Stretching zero-point energy of methyl isocyanate

Consider the 6 bonds of methyl isocyanate (SMILES CN=C=O), leaving out all other motion: 1 is C–N (1.428 Å, a = 1.88 Å⁻¹); 2 is C–N (1.198 Å, a = 2.1 Å⁻¹); 3 is C–O (1.177 Å, a = 2.32 Å⁻¹); 4 and 5 are C–H (1.103 Å, a = 1.96 Å⁻¹); 6 is C–H (1.100 Å, a = 1.95 Å⁻¹). With Δrᵢ a bond's extension and aᵢ its Morse parameter, let xᵢ = aᵢΔrᵢ ∈ ℝ, pᵢ = −i∂/∂xᵢ and yᵢ = 1 − exp(−xᵢ). Wilson's kinetic matrix and B3LYP/def2-SVP force constants, rounded and without couplings under 0.4%, give symmetric matrices g and f. In cm⁻¹, H = p·gp + y·fy, with

p·gp = 9.22p₁² + 11.5p₂² + 13.23p₃² + 69.65(p₄² + p₅²) + 68.95p₆² − 7.986p₁p₂ − 3.773(p₁p₄ + p₁p₅) − 3.496p₁p₆ − 13.62p₂p₃ − 3.392p₄p₅ − 3.301(p₄p₆ + p₅p₆),
y·fy = 42260y₁² + 94220y₂² + 73790y₃² + 34020(y₄² + y₅²) + 35220y₆² + 2679(y₁y₄ + y₁y₅) + 2544y₁y₆ + 11400y₂y₃ − 607.3(y₂y₄ + y₂y₅) + 417(y₃y₄ + y₃y₅) + 457.8y₄y₅ + 499.3(y₄y₆ + y₅y₆).

Bound its lowest eigenvalue E. All claims are about this model, not about experiment.

Bounds, including any figure marked "at least", are rounded outwards (lower ones down, upper ones up); within lower bounds, ε and d·η/2 are rounded up, and the bonds' energies down. The percentages below come from the printed numbers.

Uncoupled, each bond would be a Morse oscillator with energy √(gᵢᵢfᵢᵢ) − gᵢᵢ/4, in all 621.904 + 1038.052 + 984.742 + 2·1521.903 + 1541.101 = 7229.605. Since |2gᵢⱼpᵢpⱼ| ≤ ε(gᵢᵢpᵢ² + gⱼⱼpⱼ²) for ε = |gᵢⱼ|/√(gᵢᵢgⱼⱼ), and likewise for f, paying for the cross terms leaves the shares (0.392, 0.059, 0.447, 0.876, 0.876, 0.882) of the gᵢᵢ and (0.895, 0.919, 0.921, 0.938, 0.938, 0.951) of the fᵢᵢ. So E ≥ 368.82 + 242.21 + 632.48 + 2·1380.09 + 1412 = 5415.69, and with one quantum in bond 2 the next level is at least 5899.1.

Completing a square with any vector field F(x) gives p·gp ≥ div F − F·g⁻¹F. Take F = N(y − η) for a matrix N with diagonal d, so that div F = Σdᵢ(1 − yᵢ), and put η = f⁻¹d/2. What remains is a quadratic form, and

E ≥ tr N − d·η/2 whenever f − Nᵀg⁻¹N ⪰ 0.

For N = diag(352.1, 503.7, 616.6, 1468.6, 1468.6, 1491.3) that matrix has the pivots 24700, 47200, 14200, 2350, 1730, 4.67, and E ≥ 5900.9 − 48.87. The choice N = √(gf) makes the matrix vanish. Its trace is half the sum of the harmonic frequencies 973.1, 1558.7, 2466.3, 3028.9, 3105.4, 3132.4, which before their rounding is at least 7132.40. It has d = (594.85, 973.22, 930.82, 1538.12, 1538.12, 1557.27) and η = (0.00499, 0.00496, 0.00580, 0.0221, 0.0221, 0.0216), whose unrounded values give d·η/2 ≤ 57.44.

From above, take the product of exp(−bᵢ(1 − mᵢ)xᵢ + bᵢyᵢ), with b = (67.7, 90.52, 74.68, 22.1, 22.1, 22.6) and means ⟨y⟩ = m = (0.00533, 0.00529, 0.00616, 0.0221, 0.0221, 0.0216). Its energy is 3586.69 (kinetic) + 3586.85 (variances) + 58.27 (m·fm). Ritz's method multiplies it by polynomials in y. Each distance below is to the best opposite bound, 7074.96 or 7075.42, relative to the anharmonic correction 57.44.

method | bound | distance | time
N diagonal | ≥ 5852.03 | 2130% | 50 ms
N on bonds that meet (22 entries) | ≥ 7018.5 | 99% | 50 ms
N full (36 entries) | ≥ 7074.96 | 0.80% | 20 ms
degree 0 (1 function) | ≤ 7231.9 | 273% | 80 ms
degree 2 (28 functions) | ≤ 7090.9 | 28% | 70 ms
degree 4 (210 functions) | ≤ 7077.2 | 3.9% | 100 ms
degree 6 (924 functions) | ≤ 7075.61 | 1.1% | 100 ms
degree 8 (3003 functions) | ≤ 7075.42 | 0.80% | 100 ms

Temple's inequality cannot start, since 5899.1 is 1180 below the trial energy. So 7074.96 ≤ E ≤ 7075.42 for methyl isocyanate, and the uncoupled value is too high by at least 150.

Forcing some entries of N to zero, and maximizing its trace again, shows what the 5 kinds of pair with the largest |NᵢⱼNⱼᵢ| are worth; the loss is the fall in the lower bound. Couplings are relative to the geometric mean of the diagonal, and the correlation of the y's is the Ritz state's.

pairs | bonds | in g | in f | correlation | loss
(2,3) | C–N, C–O | −0.552 | 0.068 | −0.338 | 510
(1,2) | C–N, C–N | −0.388 | 0 | −0.214 | 310
(1,3) | C–N, C–O | 0 | 0 | −0.038 | 46
(4,5) | C–H, C–H | −0.024 | 0.007 | −0.015 | 28
(4,6) (5,6) | C–H, C–H | −0.024 | 0.007 | −0.015 | 37

For other masses, recalculate the full N, and the Ritz value at degree 8 with b and m adapted to the new g. A deuteron on bond 4 makes g₄₄ = 37.55 and 6672.08 ≤ E ≤ 6672.54. A deuteron on bond 6 makes g₆₆ = 37.17 and 6667.06 ≤ E ≤ 6667.51. In this model deuterium therefore prefers bond 6 (C–H), by at least 4.5 cm⁻¹.

Gaps and ratios use the printed bounds unless stated. Intermediate decimals and uncertified values are each rounded from full precision. The final lower bound is that of the full N, kept to eight decimals.